26 free fermions in a dodecomino

A B · C · ·
D E F G H I
J K L · · ·

A to L are unit squares. Spinless fermions fill the lowest 26 levels λₙ of the continuum −∇² in their union, which has hard walls. Bound each level and the total energy. Which level is sin πx sin πy?

Bounds are rounded outwards (lower ones down, upper ones up). Gaps and percentages come from the printed bounds.

With area 12, the Li–Yau bound on the sum is 2π×26²/12 ≥ 353.9. Cutting the region into rectangles, and freeing each side that isn't entirely wall, lowers every level. A rectangle's levels are π² times the sum of (half-waves/length)² along x and y:

piece | size | hard on | levels/π²
ABDEJK | 2×3 | left, bottom, top | (1/4)² + (1/3)² = 25/144; (1/4)² + (2/3)² = 73/144; (3/4)² + (1/3)² = 97/144; (3/4)² + (2/3)² = 145/144; (1/4)² + 1 = 17/16; (3/4)² + 1 = 25/16; (5/4)² + (1/3)² = 241/144; (1/4)² + (4/3)² = 265/144; (5/4)² + (2/3)² = 289/144; (3/4)² + (4/3)² = 337/144; (5/4)² + 1 = 41/16; (1/4)² + (5/3)² = 409/144; (7/4)² + (1/3)² = 457/144; too high: (3/4)² + (5/3)² = 481/144
C | 1×1 | left, right, top | 1 + (1/2)² = 5/4; 1 + (3/2)² = 13/4; too high: 2² + (1/2)² = 17/4
FL | 1×2 | bottom, top | 0 + (1/2)² = 1/4; 0 + 1 = 1; 1 + (1/2)² = 5/4; 1 + 1 = 2; 0 + (3/2)² = 9/4; 1 + (3/2)² = 13/4; too high: 0 + 2² = 4
G | 1×1 | bottom | 0 + (1/2)² = 1/4; 1 + (1/2)² = 5/4; 0 + (3/2)² = 9/4; 1 + (3/2)² = 13/4; too high: 2² + (1/2)² = 17/4
HI | 2×1 | right, bottom, top | (1/4)² + 1 = 17/16; (3/4)² + 1 = 25/16; (5/4)² + 1 = 41/16; too high: (1/4)² + 2² = 65/16

Hard partitions raise every level:

piece | size | levels/π²
AB | 2×1 | (1/2)² + 1 = 5/4; 1 + 1 = 2; (3/2)² + 1 = 13/4; (1/2)² + 2² = 17/4; too high: 1 + 2² = 5
C | 1×1 | 1 + 1 = 2; too high: 1 + 2² = 5
DEFJKL | 3×2 | (1/3)² + (1/2)² = 13/36; (2/3)² + (1/2)² = 25/36; (1/3)² + 1 = 10/9; 1 + (1/2)² = 5/4; (2/3)² + 1 = 13/9; 1 + 1 = 2; (4/3)² + (1/2)² = 73/36; (1/3)² + (3/2)² = 85/36; (2/3)² + (3/2)² = 97/36; (4/3)² + 1 = 25/9; (5/3)² + (1/2)² = 109/36; 1 + (3/2)² = 13/4; (5/3)² + 1 = 34/9; (4/3)² + (3/2)² = 145/36; (1/3)² + 2² = 37/9; 2² + (1/2)² = 17/4; too high: (2/3)² + 2² = 40/9
GHI | 3×1 | (1/3)² + 1 = 10/9; (2/3)² + 1 = 13/9; 1 + 1 = 2; (4/3)² + 1 = 25/9; (5/3)² + 1 = 34/9; (1/3)² + 2² = 37/9; too high: (2/3)² + 2² = 40/9

Crouzeix–Raviart levels μₙ on triangles of diameter at most h give 1/λₙ ≤ 1/μₙ + (0.1893h)² (Liu). This proves λ₂₈ ≥ 39.6, which lets the Lehmann–Goerisch method turn 27 piecewise polynomial Ritz functions into lower bounds. Level by level, there are four lower bounds and two upper ones:

n | ≥ cut | ≥ enclosing 6×3 box | ≥ Liu | ≥ Lehmann | ≤ Ritz | ≤ partitioned
1 | 1.71 | 1.37 | 2.68 | 2.6960 | 2.6961 | 3.57
2 | 2.46 | 2.19 | 5.40 | 5.4216 | 5.4217 | 6.86
3 | 2.46 | 3.56 | 6.87 | 6.9116 | 6.9117 | 10.97
4 | 5.00 | 4.66 | 8.10 | 8.1959 | 8.1960 | 10.97
5 | 6.64 | 5.48 | 10.47 | 10.5491 | 10.5492 | 12.34
6 | 9.86 | 5.48 | 11.00 | 11.0716 | 11.0717 | 12.34
7 | 9.93 | 6.85 | 11.94 | 12.0094 | 12.0095 | 14.26
8 | 10.48 | 7.95 | 12.86 | 12.9448 | 12.9449 | 14.26
9 | 10.48 | 8.77 | 14.83 | 14.9196 | 14.9198 | 19.74
10 | 12.33 | 10.14 | 15.96 | 16.0676 | 16.0677 | 19.74
11 | 12.33 | 10.96 | 16.40 | 16.5499 | 16.5500 | 19.74
12 | 12.33 | 10.96 | 19.34 | 19.5269 | 19.5270 | 19.74
13 | 15.42 | 11.24 | 19.49 | 19.6569 | 19.6571 | 20.02
14 | 15.42 | 12.33 | 19.60 | 19.7392 | 19.7393 | 23.31
15 | 16.51 | 14.25 | 22.70 | 22.9361 | 22.9363 | 26.60
16 | 18.16 | 14.25 | 23.49 | 23.7710 | 23.7712 | 27.42
17 | 19.73 | 14.53 | 24.94 | 25.2053 | 25.2056 | 27.42
18 | 19.80 | 16.72 | 26.77 | 27.1099 | 27.1102 | 29.89
19 | 22.20 | 17.82 | 28.09 | 28.4013 | 28.4018 | 32.08
20 | 22.20 | 17.82 | 29.05 | 29.4169 | 29.4176 | 32.08
21 | 23.09 | 18.64 | 29.54 | 29.9336 | 29.9341 | 37.29
22 | 25.29 | 18.64 | 29.99 | 30.4222 | 30.4227 | 37.29
23 | 25.29 | 19.73 | 31.88 | 32.3292 | 32.3305 | 39.76
24 | 28.03 | 20.01 | 35.17 | 35.6737 | 35.6783 | 40.58
25 | 31.32 | 21.93 | 35.45 | 35.9603 | 35.9653 | 40.58
26 | 32.07 | 21.93 | 36.81 | 37.4230 | 37.4333 | 41.95

Below, bracketing sums the cut and partitioned columns, and the finer Liu row and the last row sum theirs. The other rows are separate runs. Rows with a polynomial degree use Lehmann–Goerisch and Ritz, on meshes that are plain or graded towards the re-entrant corners. Liu's totals are compared with the last upper bound.

method | size | total ≥ | total ≤ | gap/upper | time
bracketing | 5 and 4 pieces | 410 | 621 | 34% | –
Liu, h = 0.35 | 536 edges | 456.6 | – | 15% | 70 ms
Liu, h = 0.088 | 9056 edges | 528.8 | – | 1.1% | 1.3 s
degree 2 | 153 functions | no bound, as Ritz value 27 is 41.77 | 567.5 | – | 10 ms
degree 3 | 373 functions | 506 | 538 | 5.9% | 40 ms
degree 3, graded | 781 functions | 518 | 537 | 3.5% | 80 ms
degree 5, graded | 3421 functions | 534.842 | 534.869 | 0.0050% | 0.4 s

The function sin πx sin πy vanishes on every grid line, so 2π² = 19.739… is an exact level. Only the enclosure of λ₁₄ contains it, so it is that level, and simple. It has 12 nodal domains, where Courant's theorem allows 14.